Boundary terms in a cluster bound for the periodic Anderson model on the ladder with unequal legs at n = 5/4

Spin-½ electrons move on an infinite one-dimensional lattice with sites A and B in each cell. Each site i also has a second orbital, labelled i′. Each cell's bonds, with the far end's cell offset in brackets, are of three types:
  α (one leg): A–A(1), with t = 1
  β (the other leg): B–B(1), with t = 0.5
  γ (rungs): A–B, with t = 0.5
Each site has three bonds.

  H = −Σ_bonds t T_ij + Σ_sites [U₂ d_i′ + ε′ n_i′ − v T_ii′],

with T_ij = Σ_σ (c†_iσ c_jσ + h.c.), n_i = n_i↑ + n_i↓ and d_i = n_i↑ n_i↓. Here U₂ = 4, ε′ = −2 and v = 2. There are n = 5/4 electrons per site, or 5/2 per cell, and e is the ground-state energy per site.

Take the clusters I = A0 B0 A1 and II = A0 B0 B1, with sites numbered 1 to 3 in that order. Sites are named by position, so B1 is site B of cell 1. Which equalities between the means of equivalent operators raise their lower bound on e most, starting from equal weights?

Bounds are rounded outwards (lower ones down, upper ones up). Gaps and percentages come from the printed numbers.

Averaging a ground state over the lattice's symmetries keeps its energy and gives equivalent terms equal means. So if a cluster operator h has the same total coefficient, for each type of term, as one cell of H − μ Σ (n_i + n_i′), then 2e − 2.5μ = ⟨h⟩, which is at least the lowest level λ of h over all sectors of particle number and Sᶻ. Each bound has its own best μ, and a cluster's means refer to a mixture of the lowest states of h with the right density. Cluster I has the bonds α 13, γ 12. Cluster II has the bonds β 23, γ 12. Equal weights on all their symmetric copies give
  h on I = −(2/3)(T_11′ + T_22′ + T_33′) − T_13 − 0.25 T_12 + (4/3)(d_1′ + d_2′ + d_3′) − (2/3)(n_1′ + n_2′ + n_3′) − μ[(1/3)(n_1 + n_1′ + n_2 + n_2′ + n_3 + n_3′)],
  h on II = −(2/3)(T_11′ + T_22′ + T_33′) − 0.5 T_23 − 0.25 T_12 + (4/3)(d_1′ + d_2′ + d_3′) − (2/3)(n_1′ + n_2′ + n_3′) − μ[(1/3)(n_1 + n_1′ + n_2 + n_2′ + n_3 + n_3′)],
and, adding the two λ, e ≥ −4.4134 at μ ≈ −2.36. The largest sector has 400 states. Some of the means that should agree are (uncertified)
  d_1′ in I 0.030, d_3′ in I 0.036, d_1′ in II 0.017;
  n_1′ in I 0.599, n_3′ in I 0.705, n_1′ in II 0.726;
  T_11′ in I 1.152, T_33′ in I 1.173, T_11′ in II 1.001;
  n_2′ in I 0.744, n_2′ in II 0.592, n_3′ in II 0.646;
  T_22′ in I 1.022, T_22′ in II 1.135, T_33′ in II 1.106;
  T_12 in I 0.425, T_12 in II 0.446;
  n_1 in I 0.789, n_3 in I 0.774, n_1 in II 0.382;
  n_2 in I 0.389, n_2 in II 0.599, n_3 in II 0.555.

Upper bounds come from trial states. Uncorrelated sites, filled at random so as to minimize just the on-site terms, have energy about −3.7078. A Hartree–Fock state (local spins up to 0.33 per orbital, a net spin of 0.21 per site) gives e ≤ −3.9898. Matrix-product states of bond dimension 16, 40 and 100 give e ≤ −4.0144, −4.0468 and −4.0580. A gap is the distance from a lower bound to −4.0580, relative to the energy −3.7078 + 4.0580 = 0.3502 gained over the uncorrelated sites.

If operators F and G are equivalent in the lattice, a multiple of F − G may be added to h, and the best one forces ⟨F⟩ = ⟨G⟩. We write Y_ij = Σ_σ (c†_iσ c_jσ + h.c.)(n_i,−σ − n_j,−σ)². For the five types of operator whose means disagree most, among simple ones on up to three orbitals, imposing just the most violated relation gives
  Y_33′ in I − Y_11′ in II, with mean 0.484: e ≥ −4.4114;
  n_1 in I − n_1 in II, with mean 0.407: e ≥ −4.4024;
  n_1 T_22′ in I − n_1 T_22′ in II, with mean 0.388: e ≥ −4.4081;
  n_1 n_2′ in I − n_1 n_2′ in II, with mean 0.380: e ≥ −4.3949;
  n_3 T_22′ in I − n_1 T_33′ in II, with mean 0.368: e ≥ −4.4106.
Each step below makes such trials and keeps the best, reoptimizing all coefficients. An arrow is a translation, and ~ another symmetry.
step | F | G | their sites | ⟨F⟩, ⟨G⟩ before | both after | lower bound | its rise as a share of the starting gap
1 | n_1 n_2′ in I | n_1 n_2′ in II | A0 B0 → A0 B0 | 0.581, 0.201 | 0.426 | −4.3949 | 5.2%
2 | n_1′ T_22′ in II | n_1′ T_22′ in I | A0 B0 → A0 B0 | 0.931, 0.454 | 0.678 | −4.3737 | 6.0%
3 | n_1′ T_12′ in II | n_1′ T_12′ in I | A0 B0 → A0 B0 | 0.263, 0.013 | 0.219 | −4.3692 | 1.3%
4 | Y_22′ in II | Y_22′ in I | B0 → B0 | 0.496, 0.075 | 0.331 | −4.3627 | 1.8%
5 | T_11′ in II | T_11′ in I | A0 → A0 | 1.331, 1.095 | 1.144 | −4.3585 | 1.2%
6 | n_1 T_1′3 in II | n_3 T_23′ in I | A0 B1 ~ A1 B0 | −0.017, −0.386 | −0.133 | −4.3508 | 2.2%
7 | n_1 T_22′ in I | n_1 T_22′ in II | A0 B0 → A0 B0 | 0.752, 0.574 | 0.692 | −4.3438 | 2.0%
8 | Y_11′ in I | Y_11′ in II | A0 → A0 | 0.684, 0.508 | 0.690 | −4.3378 | 1.7%
9 | T_1′3 in I | T_13′ in I | A0 A1 ~ A0 A1 | 0.737, 0.504 | 0.615 | −4.3336 | 1.2%
10 | n_2′ T_1′2 in I | n_2′ T_1′2 in II | B0 A0 → B0 A0 | 0.303, 0.137 | 0.201 | −4.3302 | 1.0%
11 | n_2′ n_3 in I | n_1 n_3′ in II | B0 A1 ~ A0 B1 | 0.495, 0.384 | 0.445 | −4.3282 | 0.6%
12 | T_12 in II | T_12 in I | A0 B0 → A0 B0 | 0.506, 0.409 | 0.440 | −4.3268 | 0.4%

Steps 1, 2, 3, 4, 6, 7, 8, 9, 10 and 11 bring in operators that h did not contain. Rounded to three decimals, the final certificate, at μ = −2.33, adds to h
  0.197(n_1 n_2′ in I − n_1 n_2′ in II) + 0.033(n_1′ T_22′ in II − n_1′ T_22′ in I) + 0.002(n_1′ T_12′ in II − n_1′ T_12′ in I) + 0.137(Y_22′ in II − Y_22′ in I) + 0.4(T_11′ in II − T_11′ in I) + 0.039(n_1 T_1′3 in II − n_3 T_23′ in I) + 0.165(n_1 T_22′ in I − n_1 T_22′ in II) + 0.132(Y_11′ in I − Y_11′ in II) + 0.076(T_1′3 in I − T_13′ in I) + 0.106(n_2′ T_1′2 in I − n_2′ T_1′2 in II) + 0.074(n_2′ n_3 in I − n_1 n_3′ in II) + 0.058(T_12 in II − T_12 in I).
With 0, 1, 2, … electrons the lowest levels are about 0.00, −1.00, −1.84, −1.940, −1.940, −1.920, −1.48, −0.25, 1.30, 3.00, 4.97, 7.59, 10.40 on I; 0.00, −0.49, −0.859, −0.888, −0.889, −0.889, −0.60, 0.18, 1.31, 2.72, 4.22, 6.16, 8.24 on II. The proved minima give e ≥ [−1.9401 − 0.8894 − 2.33 × 2.5]/2 ≥ −4.3273. A separate certificate, not shown, has less rounded coefficients, and its own minima over all particle numbers give −4.3268.

Optimizing the weights of H's terms imposes 17 relations and gives −4.3311. Whole families (on any orbitals, primed or not), with S_i the spin at i, P_ij = c†_i↑ c†_i↓ c_j↓ c_j↑ + h.c., X_ij = Σ_σ (c†_iσ c_jσ + h.c.) n_i,−σ, S_ij = ½ c†_i σ c_j + h.c. (σ being the Pauli matrices) and R_kij = c†_k↑ c†_k↓ (c_i↓ c_j↑ + c_j↓ c_i↑) + h.c., add to that:
family | more relations | lower bound | share of that gap closed
+ n_k T_ij | 36 | −4.2921 | 14%
+ S_k·S_ij | 36 | −4.2922 | 14%
+ R_kij | 36 | −4.2929 | 14%
+ T_ij | 9 | −4.2931 | 14%
+ X_ij | 32 | −4.2951 | 13%
+ Y_ij | 14 | −4.3060 | 9.2%
+ n_k S_i·S_j | 36 | −4.3069 | 8.9%
+ S_i·S_j | 14 | −4.3109 | 7.4%
+ d_k T_ij | 36 | −4.3197 | 4.2%
+ n_i n_j | 14 | −4.3252 | 2.2%
+ n_k n_i n_j | 12 | −4.3261 | 1.8%
+ n_i d_j | 32 | −4.3271 | 1.5%
+ d_k S_i·S_j | 36 | −4.3287 | 0.9%
+ P_ij | 14 | −4.3288 | 0.8%
+ d_i d_j | 14 | −4.3304 | 0.3%
+ d_i | 4 | −4.3310 | 0.04%
The first eight families' largest mismatches at the optimized weights are n_2′ T_1′2 in I 0.409 against n_2′ T_1′2 in II 0.061; S_2′·S_12 in I −0.082 against S_2′·S_12 in II −0.240; R_21′2′ in I 0.292 against R_21′2′ in II 0.104; T_1′2 in I 0.716 against T_1′2 in II 0.212; X_21′ in I 0.232 against X_21′ in II 0.070; Y_1′2 in I 0.317 against Y_1′2 in II 0.098; n_1 S_1′·S_2′ in II 0.028 against n_1 S_1′·S_2′ in I −0.044; S_1′·S_2 in II 0.002 against S_1′·S_2 in I −0.094.

Result: −4.2921 ≤ e ≤ −4.0580, a gap of 67%. The lower bound comes from adding the family n_k T_ij, by a separate certificate that is not shown. The best mean-field energy found, −3.9898, is too high by 0.0682 to 0.3023.